Local-energy lower bounds in the ¹S sector of charges −1, −1, +5/4 with masses 1, 1, 8

Particles 1, 2 and 3 have charges −1, −1, +5/4 and masses 1, 1, 8, and move in continuous space. The first two are identical, with spin ½. With ħ = 1,
H = p₁²/2 + p₂²/2 + p₃²/16 − 1.25/r₁ − 1.25/r₂ + 1/r₁₂,
where r₁ and r₂ are measured from particle 3 and p₃ = −p₁ − p₂.
The ¹S sector has L = 0, even parity and symmetry in the positions of 1 and 2. Its continuum starts at E∞ = −0.69444444…, the 1s energy of the pair (1, 3), whose reduced mass is 8/9. Bound the bottom E₁ of its spectrum from below without knowing any higher level, with gaps relative to the binding energy B = E∞ − E₁.

Bounds and the final range are rounded outwards (lower ends down, upper ends up). Gaps come from the printed numbers.

Barta's inequality. Take φ = exp(−S), which needn't be normalizable. Writing ψ = φf gives ⟨H⟩ = ∫ |φ|² Σᵢ|∇ᵢf|²/(2mᵢ) + ⟨Hφ/φ⟩, so E₁ is at least the infimum of the local energy Hφ/φ = V + Σᵢ(ΔᵢS − |∇ᵢS|²)/(2mᵢ). The poles of the potential V cancel if S's slope in each distance is exactly that pair's reduced mass times its attraction, here (8/9) × 1.25 and −0.5 × 1. That gives S₀ = (10/9)r₁ + (10/9)r₂ − 0.5r₁₂ and, with θᵢ the angle at particle i,
Hφ/φ = −59/36 + (5/9) cos θ₁ + (5/9) cos θ₂ − (25/162) cos θ₃.
This is least on a straight line, since a stationary triangle would need all three cosines' coefficients to share a strict sign. With particle 1, 2 or 3 in the middle it is −581/324, −581/324 or −121/324, so E₁ ≥ −581/324. Dropping the repulsion and p₃² gives −1.5625, which is better. From above, 154 Hylleraas terms give E₁ ≤ −0.82483, which sets the scale B ≈ 0.1304.

Cubic corrections. Take S = S₀ + P/(ℓ² + r₁² + r₂²) with ℓ = 3, where the cubic P leaves those slopes unchanged wherever two particles meet. Hφ/φ is concave in P, so the best P solves a convex problem. Its terms were dropped one at a time, always the one least missed on a sample of triangles. The table admits them in the reverse order, and gives the best bound so far:
term added | E₁ ≥ | gap/B
(r₁ + r₂)(r₁r₂ − r₁₂²) | −581/324 | 7.4
r₁₂² | −1.464 | 4.9
(r₁³ + r₂³) | −1.219 | 3.0
r₁₂³ | −1.209 | 2.9
[r₁r₂(r₁ + r₂ − r₁₂) + r₁₂(r₁² + r₂²)/2] | −1.11 | 2.2
(r₁² + r₂²) | −1.077 | 1.9
With all the terms, ℓ = 0.6 gives −1.178, ℓ = 1 gives −1.138 and ℓ = 7 gives −1.199.

Certificates. Clearing denominators turns Hφ/φ − E into a polynomial of degree 11, and its Bernstein coefficients are checked to be nonnegative on boxes of size and shape that cover all triangles, however large. With P's coefficients rounded, which can cost a little,
P = 0.8r₁₂² − 0.25(r₁ + r₂)(r₁r₂ − r₁₂²) proves E₁ ≥ −1.467;
P = 1.1r₁₂² − 0.35(r₁³ + r₂³) − 0.12(r₁ + r₂)(r₁r₂ − r₁₂²) proves E₁ ≥ −1.225;
P = 0.64(r₁² + r₂²) + 0.81r₁₂² − 0.7(r₁³ + r₂³) − 0.31r₁₂³ − 0.49(r₁ + r₂)(r₁r₂ − r₁₂²) + 0.55[r₁r₂(r₁ + r₂ − r₁₂) + r₁₂(r₁² + r₂²)/2] proves E₁ ≥ −1.084. On a few triangles, the local energy of S₀ compares as follows with that for the last P, whose three parts use the unrounded slopes:
r₁, r₂, r₁₂ | Hφ/φ for S₀ | S's three slopes | V | terms linear in S | quadratic term | Hφ/φ
1, 2, 1 | −1.79 | 1.09, 0.800, −0.221 | −0.875 | 1.232 | −1.246 | −0.889
1, 2, 2 | −1.05 | 1.10, 0.843, −0.0946 | −1.375 | 1.482 | −1.026 | −0.919
1, 5, 4 | −1.79 | 1.14, 0.386, 0.0577 | −1.25 | 1.37 | −0.83 | −0.71
1, 5, 6 | −0.37 | 1.23, 0.492, −0.0451 | −1.333 | 1.468 | −0.841 | −0.706
2, 3, 4 | −0.73 | 1.00, 0.691, 0.0216 | −0.79 | 0.60 | −0.84 | −1.03
2, 10, 10 | −1.05 | 1.21, 0.353, 0.0168 | −0.65 | 0.70 | −0.90 | −0.85

What holds the cubic bound down at ℓ = 3. The dual optimum (uncertified) is a distribution over the triangles where Hφ/φ is least, here with r₁ ≤ r₂. Each row merges nearby triangles and shows the heaviest:
weight | r₁, r₂, r₁₂
54% | 2.13, 2.13, 3.70
24% | 0.719, 0.719, ≈ 0 (flat)
17% | infinitely large, as ≈ 0 : 1.00 : 1.00 (flat)
5% | ≈ 0, 1.63, 1.63 (flat)
< 1% | all others

Higher degrees. Take S = S₀ + P/(ℓ² + r₁² + r₂²)ⁿ, with P of degree 2n + 1 and ℓ from a coarse scan:
n | coefficients | ℓ | E₁ ≥ | gap/B | seconds
1 | 6 | 3 | −1.077 | 1.9 | 0.3
2 | 23 | 2 | −0.8714 | 0.36 | 1
3 | 55 | 2 | −0.8342 | 0.072 | 7
4 | 106 | 2 | −0.8268 | 0.015 | 20
So −0.8268 ≤ E₁ ≤ −0.82483. The binding energy lies between 0.13038 and 0.13236.